Adsorbed layer on the honeycomb lattice, with a hard core, V₆ and V₇

The infinite honeycomb lattice consists of the integer points (x, y) with x − y not divisible by 3, with metric R² = x² + xy + y². Each site has an occupation n = 0 or 1, and H = Σ V nᵢnⱼ, counting each pair once, with couplings labelled by symmetry class. No two particles may form a pair of class 1, 2, 3, 4 or 5. The particles model adatoms on the threefold hollows of a close-packed layer, ignoring any lower symmetry of the substrate.

class | R² | example | pairs per site
1 | 1 | (1,0) to (0,1) | 3/2
2 | 3 | (2,0) to (0,1) | 3
3 | 4 | (−1,0) to (1,0) | 3/2
4 | 7 | (−2,0) to (0,1) | 3
5 | 9 | (−2,0) to (1,0) | 3
6 | 12 | (−2,0) to (0,2) | 3
7 | 13 | (4,0) to (0,1) | 3

Bound the least energy per site E₀ at each coverage θ from 0 to close packing, for (V₆, V₇) = (1, 1), (4, 1), (3, 2) and (4, 3).

With spatial averages θ = ⟨n⟩ and P = ⟨nᵢnⱼ⟩, the energy per site is E = 3V₆P₆ + 3V₇P₇. An inequality that holds in every state of a small cluster can be averaged over all the cluster's symmetry images. That makes it a linear constraint on these moments in any configuration, periodic or not. Below, a, b, c, … are the values on a cluster's sites, in order, and brackets give the classes of their pairs. Coexisting domains of two structures attain the chord between their points (θ, E). Kanamori's method proves a chord to be E₀ by writing E minus the chord as a sum of nonnegative terms.

For (1, 1), E = 3P₆ + 3P₇. A search of periodic cells suggests these structures, with moments (θ, P₆, P₇):
I: the empty lattice; (0, 0, 0); E = 0
II: particles only at (5,−3), (0,1), (5,1), (1,5), with periods (9,0), (0,9) (54-site 3√3×3√3 cell); (2/27, 0, 0); E = 0
III: particles only where 4x − y ≡ 1, 17 mod 36 (24-site cell); (1/12, 0, 1/72); E = 1/24
IV: particles only where 7x − y ≡ 1, 20 mod 30 (20-site cell); (1/10, 1/30, 1/60); E = 3/20
V: particles only at (0,1), with periods (2,2), (−2,4) (8-site 2×2 cell); (1/8, 1/8, 0); E = 3/8

Chord I–II is exact, as E = 3P₆ + 3P₇ ≥ 0.
On the 20-site cluster a (2,−2), b (3,−2), c (0,−1), d (1,−1), e (3,−1), f (4,−1), g (−1,0), k (1,0), l (2,0), m (4,0), o (−1,1), p (0,1), r (2,1), s (3,1), t (−2,2), u (0,2), v (1,2), w (3,2), β (−1,3), γ (1,3), add these lines, whose means follow the arrows:
  −2(c + f + o + s) − 3(g + m) − 4(a + b + d + e + k + l + p + r + u + v) → −54θ
  4(au + bv) + 3(am + bg + gv + mu) + 2(cr + ds + eo + fp) → 28P₆
  4(as + av + bo + bu) + 3(dm + eg + gr + mp) + 2(cv + cβ + fu + fγ) → 36P₇
  2(aw + bt) + cm + fg + gs + mo − 2(cγ + fβ + ow + st) → 0, in a further class 10, with R² = 21
  2gm − 2tw → 0, in a further class 11, with R² = 25
Over 115 allowed states the least sum is −4, so L₁ = 2 − 27θ + 14P₆ + 18P₇ ≥ 0.
Chord II–III is exact, as E − ((9/2)θ − 1/3) = (1/6)L₁ + (2/3)P₆ ≥ 0.
On the 13-site cluster a (2,−2), b (3,−2), c (0,−1), d (1,−1), e (3,−1), f (−1,0), g (1,0), k (2,0), l (−1,1), m (0,1), o (2,1), p (0,2), r (1,2) [66 pairs excluded; ap, bf, br, co, el, fr in class 6; ar, bl, bp, cr, ef, fo in 7], the integer N = a+b+c+d+e+f+g+k+l+m+o+p+r has ⟨N⟩ = 13θ and ⟨N²⟩ = 13θ + 12P₆ + 12P₇, so (N−1)(N−2) ≥ 0 gives L₂ = 1 − 13θ + 6P₆ + 6P₇ ≥ 0.
Chord III–IV is exact, as E − ((13/2)θ − 1/2) = (1/2)L₂ ≥ 0.
On a (2,−2), b (0,−1), c (1,−1), d (3,−1), e (−1,0), f (1,0), g (2,0), k (−1,1), l (0,1), m (2,1), o (0,2), p (1,2) [58 pairs excluded; ao, bm, dk, ep in 6; ap, bp, de, em in 7], N = a+b+c+d+e+f+g+k+l+m+o+p has ⟨N⟩ = 12θ and ⟨N²⟩ = 12θ + 8P₆ + 8P₇, so (N−1)(N−2) ≥ 0 gives L₃ = 1 − 12θ + 4P₆ + 4P₇ ≥ 0.
Chord IV–V is exact, as E − (9θ − 3/4) = (3/4)L₃ ≥ 0.
On a (1,−1), b (4,0), c (0,1), d (0,2) [ac, ad, cd excluded; bd in 6; ab, bc in 7], N = a−b+c+d has ⟨N⟩ = 2θ and ⟨N²⟩ = 4θ − 2P₆ − 4P₇, so N(N−1) ≥ 0 gives L₄ = θ − P₆ − 2P₇ ≥ 0.
Also 1/8 − θ = (1/8)L₃ + (1/2)L₄ + (1/2)P₇, so V is close-packed.

So at chemical potential μ the ground state has θ = 2/27 for 0 < μ < 9/2, θ = 1/12 for 9/2 < μ < 13/2 and θ = 1/10 for 13/2 < μ < 9. A linear program at fixed θ also bounds E₀, starting from the range that the one-site moment leaves each term alone (Fréchet's inequalities). The table gives its bound at the θ of II, III, IV and V as larger clusters are admitted, and the worst gap there, relative to |E| = 3/8 of V.

θ | 2/27 | 1/12 | 1/10 | 1/8 | gap
each term alone (Fréchet) | 0 | 0 | 0 | 0 | 100%
plus L on ≤ 4 sites | 0 | 0 | 0 | 0 | 100%
plus L on ≤ 12 sites | 0 | 0 | 3/20 | 3/8 | 11%
plus L on ≤ 13 sites | 0 | 1/24 | 3/20 | 3/8 | 0
plus L on ≤ 20 sites | 0 | 1/24 | 3/20 | 3/8 | 0

For (4, 1), E = 12P₆ + 3P₇. The candidates are:
I: θ = 0, E = 0
II: θ = 2/27, E = 0
III: θ = 1/12, E = 1/24
VI: particles only where 4x − y ≡ 1, 17 mod 33 (22-site cell); (1/11, 0, 1/33); E = 1/11
VII: particles only at (2,−3), (−2,−1), (4,0), (0,1), (0,5), (2,7), with periods (−6,9), (7,4) (58-site cell); (3/29, 1/29, 5/174); E = 1/2
VIII: particles only at (−1,−2), (4,−1), (−5,0), (0,1), (6,2), (2,3), with periods (8,−4), (1,10) (56-site cell); (3/28, 1/21, 1/42); E = 9/14
V: θ = 1/8, E = 3/2

Chord I–II is exact, as E = 12P₆ + 3P₇ ≥ 0.
Chord II–III is exact, as E − ((9/2)θ − 1/3) = (1/6)L₁ + (29/3)P₆ ≥ 0.
Chord III–VI is exact, as E − ((13/2)θ − 1/2) = (1/2)L₂ + 9P₆ ≥ 0.
On a (2,−2), b (3,−2), c (0,−1), d (1,−1), e (3,−1), f (4,−1), g (1,0), k (2,0), l (4,0), m (−1,1), o (0,1), p (2,1), r (3,1), s (0,2), t (1,2), u (3,2), v (1,3), add:
  −(a + b + f + l + m + v) − 2(d + e + g + k + o + p + r + s + t) → −24θ
  2dr + as + bt + em + ev + fo + ls + mv → 9P₆
  ar + at + bs + dl + fs + lo → 6P₇
  dv + mr − (bu + cf) → 0, in a further class 8, with R² = 16
  cv + mu − (au + cl) → 0, in class 10
Over 60 allowed states the least sum is −2, so L₅ = 2 − 24θ + 9P₆ + 6P₇ ≥ 0.
On the sites of L₅, add:
  a + b + f + l − (c + u) − 2(d + e + g + k + m + o + p + r + s + t + v) → −20θ
  3mv + 2(dr + em + ev) + cp + gu − (as + bt + fo + ls) → 7P₆
  ct + ou − (ar + at + bm + bs + dl + fs + fv + lo) → −6P₇
  2(dv + mr) − 2(bu + cf) → 0, in class 8
  cr + du − (bv + fm) → 0, in a further class 9, with R² = 19
  3(cv + mu) − (av + lm) − 2(au + cl) → 0, in class 10
Over 60 allowed states the least sum is −2, so L₆ = 2 − 20θ + 7P₆ − 6P₇ ≥ 0.
Chord VI–VII is exact, as E − ((261/8)θ − 23/8) = (31/32)L₅ + (15/32)L₆ ≥ 0.
Chord VII–VIII is not proved: E − ((116/3)θ − 383/108) = (5/36)L₃ + (35/9)L₄ + (46/27)L₅ ≥ 0 falls 5/108 short.
Chord VIII–V is not proved: E − (48θ − 55/12) = (13/4)L₃ + 7L₄ + (2/3)L₅ ≥ 0 falls 1/12 short, at moments (1/9, 1/18, 1/36) for which no structure was found.
So θ = 2/27 for 0 < μ < 9/2, θ = 1/12 for 9/2 < μ < 13/2 and θ = 1/11 for 13/2 < μ < 261/8. This leaves out the structures next to an unproved chord. At θ = 1/8 the linear program's bound, with Fréchet's inequalities always kept, drops from 3/2 to 41/32 without L₃ and 129/104 without L₄. No other single L matters there.

For (3, 2), E = 9P₆ + 6P₇. The candidates are:
I: θ = 0, E = 0
II: θ = 2/27, E = 0
III: θ = 1/12, E = 1/12
VI: θ = 1/11, E = 2/11
VIII: θ = 3/28, E = 4/7
V: θ = 1/8, E = 9/8

Chord I–II is exact, as E = 9P₆ + 6P₇ ≥ 0.
Chord II–III is exact, as E − (9θ − 2/3) = (1/3)L₁ + (13/3)P₆ ≥ 0.
Chord III–VI is exact, as E − (13θ − 1) = L₂ + 3P₆ ≥ 0.
Chord VI–VIII is exact, as E − (24θ − 2) = L₅ ≥ 0.
Chord VIII–V is not proved: E − (31θ − 25/9) = (7/3)L₃ + (7/3)L₄ + (2/9)L₅ ≥ 0 falls 1/36 short, at moments (1/9, 1/18, 1/36) for which no structure was found.
So θ = 2/27 for 0 < μ < 9, θ = 1/12 for 9 < μ < 13 and θ = 1/11 for 13 < μ < 24. This leaves out the structures next to an unproved chord. At θ = 1/8 the linear program's bound drops from 9/8 to 1 without L₃ and 27/26 without L₄. No other single L matters there.

For (4, 3), E = 12P₆ + 9P₇. The candidates are:
I: θ = 0, E = 0
II: θ = 2/27, E = 0
III: θ = 1/12, E = 1/8
VI: θ = 1/11, E = 3/11
IV: θ = 1/10, E = 11/20
VIII: θ = 3/28, E = 11/14
V: θ = 1/8, E = 3/2

Chord I–II is exact, as E = 12P₆ + 9P₇ ≥ 0.
Chord II–III is exact, as E − ((27/2)θ − 1) = (1/2)L₁ + 5P₆ ≥ 0.
Chord III–VI is exact, as E − ((39/2)θ − 3/2) = (3/2)L₂ + 3P₆ ≥ 0.
Chord VI–IV is exact, as E − ((61/2)θ − 5/2) = (1/2)L₂ + L₅ ≥ 0.
Chord IV–VIII is exact, as E − (33θ − 11/4) = (3/4)L₃ + L₅ ≥ 0.
Chord VIII–V is not proved: E − (40θ − 127/36) = (37/12)L₃ + (7/3)L₄ + (2/9)L₅ ≥ 0 falls 1/36 short, at moments (1/9, 1/18, 1/36) for which no structure was found.
So θ = 2/27 for 0 < μ < 27/2, θ = 1/12 for 27/2 < μ < 39/2, θ = 1/11 for 39/2 < μ < 61/2 and θ = 1/10 for 61/2 < μ < 33. This leaves out the structures next to an unproved chord. At θ = 1/8 the linear program's bound drops from 3/2 to 4/3 without L₃ and 147/104 without L₄. No other single L matters there.

The searches whose results were kept took 2 s.